Four spin-polarized electrons on Haldane's sphere at 2l = 9 with Coulomb repulsion

N = 4 spin-polarized electrons share the 10 orbitals of one Landau level on a sphere, a finite shell with l = 9/2. That is the value 2l = 3 N − 3 of Laughlin's ν = 1/3 state. With n_m the number of pairs of angular momentum 2l − m (m odd), and Haldane's pseudopotentials V_m as coefficients,
H = 0.5013 n₁ + 0.332 n₃ + 0.2792 n₅ + 0.2563 n₇ + 0.2481 n₉.
These are the rounded values for 1/r (in units of e²/εℓ) in the n = 0 Landau level, with r the chord in magnetic lengths ℓ and radius √(9/2). There is no neutralizing background. Bound the ground-state energy E.

Bounds are rounded outwards (lower ones down, upper ones up), and the certificate's constant down. Gaps come from the printed numbers.

The 5 numbers n_m ≥ 0 sum to 6. Spread evenly over the pair states they give 2.2507, the mean energy of all 210 states. The occupations 1000011100 of the L_z orbitals give E ≤ 2.0332. An unrestricted determinant (50 ms) gives E ≤ 1.9928. The best vector in 18 occupation states (8 ms) gives E ≤ 1.8710. Gaps to the best upper bound are given as shares of the 0.3797 gained below that mean.

Minimizing ⟨H⟩ over mean n_m, under conditions that every state obeys, bounds E from below. The rank-k density multipole has the square G_k = 4 + 2 Σ R_k(m) n_m ≥ 0, where the 6j symbol in R_k(m) = 10(−1)^m{9/2 9/2 9−m; 9/2 9/2 k} makes it a polynomial in x = (9 − m)(10 − m)/49.5 − 1: R₁ = x, R₂ = (99 x² + 2 x − 33)/64.
With G₁ alone, the minimum 1.8624 has n₃ = 39/11 and n₅ = 27/11, where R₁ ≈ −0.152, −0.596 and G₁ = 0. Dually, with rounded multipliers, every V_m ≥ 0.3500 + 0.1188 R₁, and Σ R_k n_m ≥ −2, so E ≥ 6·0.3500 − 2·0.1188 ≥ 1.8624.
Each row gives the bound, and the multipole that its minimum violates most, both from unrounded n_m.
conditions | E ≥ | gap | worst multipole | time
G_k, k ≤ 1 | 1.8624 | 2.3% | all ≥ 0 | <1 ms
Onsager's choice, subtracting the potential's own multipole expansion, gives 1.0955 (gap 204%).

A rounded certificate for the full linear program subtracts
0.0594 G₁
from H, leaving the constant −0.23760 and pair energies ≥ 0.35000. So E ≥ 6·0.35000 − 0.23760 ≥ 1.8624. The best trial state's excess of 0.0086 over that sits, by unrounded values, in n₇ (54%), n₉ (37%) and n₁ (9%).

For cubic O, O†O + OO† has no three-body part, so it constrains the n_m too. Its positivity for O = a†a†a† (T1: 9 blocks up to 2×2, 20 ms) gives 1.8661 (gap 1.3%). Adding O = a†a†a (T2: 13 blocks up to 5×5, 30 ms) gives 1.8694 (gap 0.42%). In all, 1.8694 ≤ E ≤ 1.8710, with the lower bound from the run with T2, whose own certificate isn't printed.

The mean n_m at each optimum, and the structure factor from all the unrounded n_m (uncertified):
m | x | spread evenly | linear program | + T1, T2 | best trial
1 | 0.45 | 2.27 | 0 | 0.00 | 0.01
3 | −0.15 | 1.73 | 3.55 | 3.95 | 3.97
5 | −0.60 | 1.20 | 2.45 | 1.48 | 1.40
7 | −0.88 | 0.67 | 0 | 0.42 | 0.43
9 | −1.00 | 0.13 | 0 | 0.15 | 0.19
G_k/4 for k = 1, …, 9, linear program: 0, 0.16, 1.83, 1.18, 0.81, 0.72, 0.17, 0.31, 0.83.
+ T1, T2: 0.00, 0.27, 1.52, 1.53, 0.76, 0.42, 0.27, 0.54, 0.70.
Best trial: 0.00, 0.28, 1.48, 1.57, 0.74, 0.41, 0.26, 0.58, 0.68.

Adding ⟨H⟩ ≤ 1.871 and extremizing each quantity proves that every ground state has ⟨n₁⟩ ≤ 0.03, 3.82 ≤ ⟨n₃⟩ ≤ 4.04, 5.77 ≤ ⟨G₄⟩ ≤ 6.49 and G₁ ≤ 0.0202. As L(L + 1) = 24.75 G₁, its angular momentum is L = 0, out of a possible 12.